Cluster expansion of a lattice gas on the layered tetragonal lattice: how to share the energy among clusters

The infinite layered tetragonal lattice consists of the integer points (x, y, z), with metric R² = 2x² + 2y² + 3z². Each site has an occupation n = 0 or 1, and H = Σ V nᵢnⱼ + Σ W nᵢnⱼnₖ − Σ μ nᵢ, counting each pair once, with couplings labelled by symmetry class. W acts on every image of the right triangle (0,0,0), (1,0,0), (0,1,0) (4 per site).

class | R² | example | pairs per site
1 | 2 | (0,0,0) to (1,0,0) | 2
2 | 3 | (0,0,0) to (0,0,1) | 1
4 | 5 | (0,0,0) to (1,0,1) | 4

Bound the ground-state energy per site, E₀, for (V₁, V₂, V₄, W, μ) = (8, 5, 3, 2, 6), (3, 3, 1, 1, 20) and (10, −4, −3, 3, 44).

With spatial averages θ = ⟨n⟩, P = ⟨nᵢnⱼ⟩ and T = ⟨nᵢnⱼnₖ⟩, the energy per site is E = 2V₁P₁ + V₂P₂ + 4V₄P₄ + 4WT − μθ. If a cluster's energy ε averages to E over its symmetry images, then E₀ ≥ min ε. Equal shares divide each coefficient by the number of such terms in the cluster. Optimized shares, from a linear program, move weight between terms that are congruent under the lattice's symmetries. Consistent marginals also allow differences of congruent products that are not in H, which average to zero too. Every bound is checked exactly on all states. The clusters need not be nested, and a site's letter also stands for its value.

sites | cluster | terms in θ, P₁, P₂, P₄, T | states up to symmetry
7 | a (0,0,−1), b (0,−1,0), c (−1,0,0), d (0,0,0), e (1,0,0), f (0,1,0), g (0,0,1) | 7, 4, 2, 8, 4 | 36
8 | a (0,0,0), b (1,0,0), c (0,1,0), d (1,1,0), e (0,0,1), f (1,0,1), g (0,1,1), k (1,1,1) | 8, 8, 4, 8, 8 | 34
10 | a (0,−1,0), b (−1,0,0), c (0,0,0), d (1,0,0), e (0,1,0), f (0,−1,1), g (−1,0,1), k (0,0,1), l (1,0,1), m (0,1,1) | 10, 8, 5, 8, 8 | 123
12 | a (0,0,0), b (1,0,0), c (0,1,0), d (1,1,0), e (0,0,1), f (1,0,1), g (0,1,1), k (1,1,1), l (0,0,2), m (1,0,2), o (0,1,2), p (1,1,2) | 12, 12, 8, 16, 12 | 378
13 | a (0,0,0), b (1,0,0), c (2,0,0), d (0,1,0), e (1,1,0), f (2,1,0), g (0,2,0), k (1,2,0), l (2,2,0), m (1,0,1), o (0,1,1), p (2,1,1), r (1,2,1) | 13, 12, 4, 12, 16 | 1236

The 8-site cluster can be checked by hand. The table below lists its states up to symmetry, with their sums of the terms in θ, P₁, P₂, P₄, T, and their energies.
For (8, 5, 3, 2, 6), equal shares for (θ, P₁, P₂, P₄, T) are (−3/4, 2, 5/4, 3/2, 1), which gives ε₁ ≥ −3/2.
For (3, 3, 1, 1, 20), equal shares are (−5/2, 3/4, 3/4, 1/2, 1/2), which gives ε₂ ≥ −17/2.
For (10, −4, −3, 3, 44), equal shares are (−11/2, 5/2, −1, −3/2, 3/2), which gives ε₃ ≥ −59/2.

abcdefgk | sums of its terms | 4ε₁ | 4ε₂ | 2ε₃
00000000 | 0, 0, 0, 0, 0 | 0 | 0 | 0
00000001 | 1, 0, 0, 0, 0 | −3 | −10 | −11
00000011 | 2, 1, 0, 0, 0 | 2 | −17 | −17
00000110 | 2, 0, 0, 0, 0 | −6 | −20 | −22
00000111 | 3, 2, 0, 0, 1 | 11 | −22 | −20
00001111 | 4, 4, 0, 0, 4 | 36 | −20 | −12
00010001 | 2, 0, 1, 0, 0 | −1 | −17 | −24
00010010 | 2, 0, 0, 1, 0 | 0 | −18 | −25
00010011 | 3, 1, 1, 1, 0 | 10 | −22 | −33
00010110 | 3, 0, 0, 2, 0 | 3 | −26 | −39
00010111 | 4, 2, 1, 2, 1 | 25 | −25 | −39
00011000 | 2, 0, 0, 0, 0 | −6 | −20 | −22
00011001 | 3, 0, 1, 0, 0 | −4 | −27 | −35
00011010 | 3, 1, 0, 1, 0 | 5 | −25 | −31
00011011 | 4, 2, 1, 1, 1 | 19 | −27 | −36
00011110 | 4, 2, 0, 2, 1 | 20 | −28 | −37
00011111 | 5, 4, 1, 2, 4 | 50 | −23 | −31
00110011 | 4, 2, 2, 2, 0 | 26 | −24 | −44
00110101 | 4, 2, 1, 2, 0 | 21 | −27 | −42
00110110 | 4, 1, 1, 2, 0 | 13 | −30 | −47
00110111 | 5, 3, 2, 3, 1 | 41 | −27 | −50
00111100 | 4, 2, 0, 2, 0 | 16 | −30 | −40
00111101 | 5, 3, 1, 3, 1 | 36 | −30 | −48
00111111 | 6, 5, 2, 4, 4 | 72 | −23 | −45
01100110 | 4, 0, 2, 0, 0 | −2 | −34 | −48
01100111 | 5, 2, 2, 2, 1 | 27 | −32 | −52
01101001 | 4, 0, 0, 4, 0 | 12 | −32 | −56
01101011 | 5, 2, 1, 4, 1 | 34 | −31 | −56
01101111 | 6, 4, 2, 4, 4 | 64 | −26 | −50
01110111 | 6, 4, 3, 4, 2 | 61 | −27 | −58
01111011 | 6, 4, 2, 5, 2 | 62 | −28 | −59
01111110 | 6, 4, 2, 4, 2 | 56 | −30 | −56
01111111 | 7, 6, 3, 6, 5 | 98 | −21 | −56
11111111 | 8, 8, 4, 8, 8 | 140 | −12 | −56

For (8, 5, 3, 2, 6), take particles only where 2x + 2y + z ≡ 0 mod 4 (4-site cell, space group I4/mmm). Its moments (θ, P₁, P₂, P₄, T) are (1/4, 0, 0, 0, 0), so E₀ ≤ −3/2. The table gives a lowest state of each cluster under equal shares, and its lower bounds. Gaps, in brackets, are relative to the ordering energy (a uniformly random configuration’s energy minus this one’s), 25/4 + 3/2 = 31/4. Consistent marginals gain nothing over optimized shares on these clusters. An entry “same” repeats the bound to its left.

sites | lowest state | equal | optimized
7 | 0110110 | −24/7 (25%) | −2 (6.5%)
8 | 00000110 | −3/2 | same
10 | 0000011011 | −12/5 (12%) | −3/2
12 | 011000000110 | −2 (6.5%) | −3/2
13 | 1010101010000 | −30/13 (10%) | −2 (6.5%)

So E₀ = −3/2. On 7 sites equal shares pick 0110110, which, averaged over the cluster's symmetries, gives ⟨b⟩ = 1 but ⟨a⟩ = 0, although these are congruent.

For (3, 3, 1, 1, 20), take particles only where x + y ≡ 0 mod 2 (2-site cell, space group P4/mmm). Its moments are (1/2, 0, 1/2, 0, 0), so E₀ ≤ −17/2. Gaps, in brackets, are relative to the ordering energy, −25/4 + 17/2 = 9/4. Consistent marginals gain nothing over optimized shares on these clusters.

sites | lowest state | equal | optimized
7 | 1110111 | −92/7 (206%) | −43/5 (4.4%)
8 | 01100110 | −17/2 | same
10 | 1101111011 | −68/5 (227%) | −17/2
12 | 011001100110 | −17/2 | same
13 | 1010101011111 | −128/13 (60%) | −17/2

So E₀ = −17/2. On 7 sites equal shares pick 1110111, which gives ⟨d⟩ = 0 but ⟨a⟩ = 1.

For (10, −4, −3, 3, 44), take vacancies only at (0,0,0), with periods (1,0,1), (1,0,−1), (0,2,0) (4-site cell, space group Cmmm). Its moments are (3/4, 1/2, 1/2, 5/8, 1/4), so E₀ ≤ −59/2. Gaps, in brackets, are relative to the ordering energy, −39/2 + 59/2 = 10. Consistent marginals gain nothing over optimized shares on these clusters.

sites | lowest state | equal | optimized
7 | 1110111 | −348/7 (202%) | −30 (5.0%)
8 | 01111011 | −59/2 | same
10 | 1101111011 | −192/5 (89%) | −30 (5.0%)
12 | 011110110111 | −59/2 | same
13 | 1010101011111 | −552/13 (130%) | −59/2

So E₀ = −59/2.

The linear programs for the two largest clusters took 0.2 s on 12 sites and 0.5 s on 13 sites.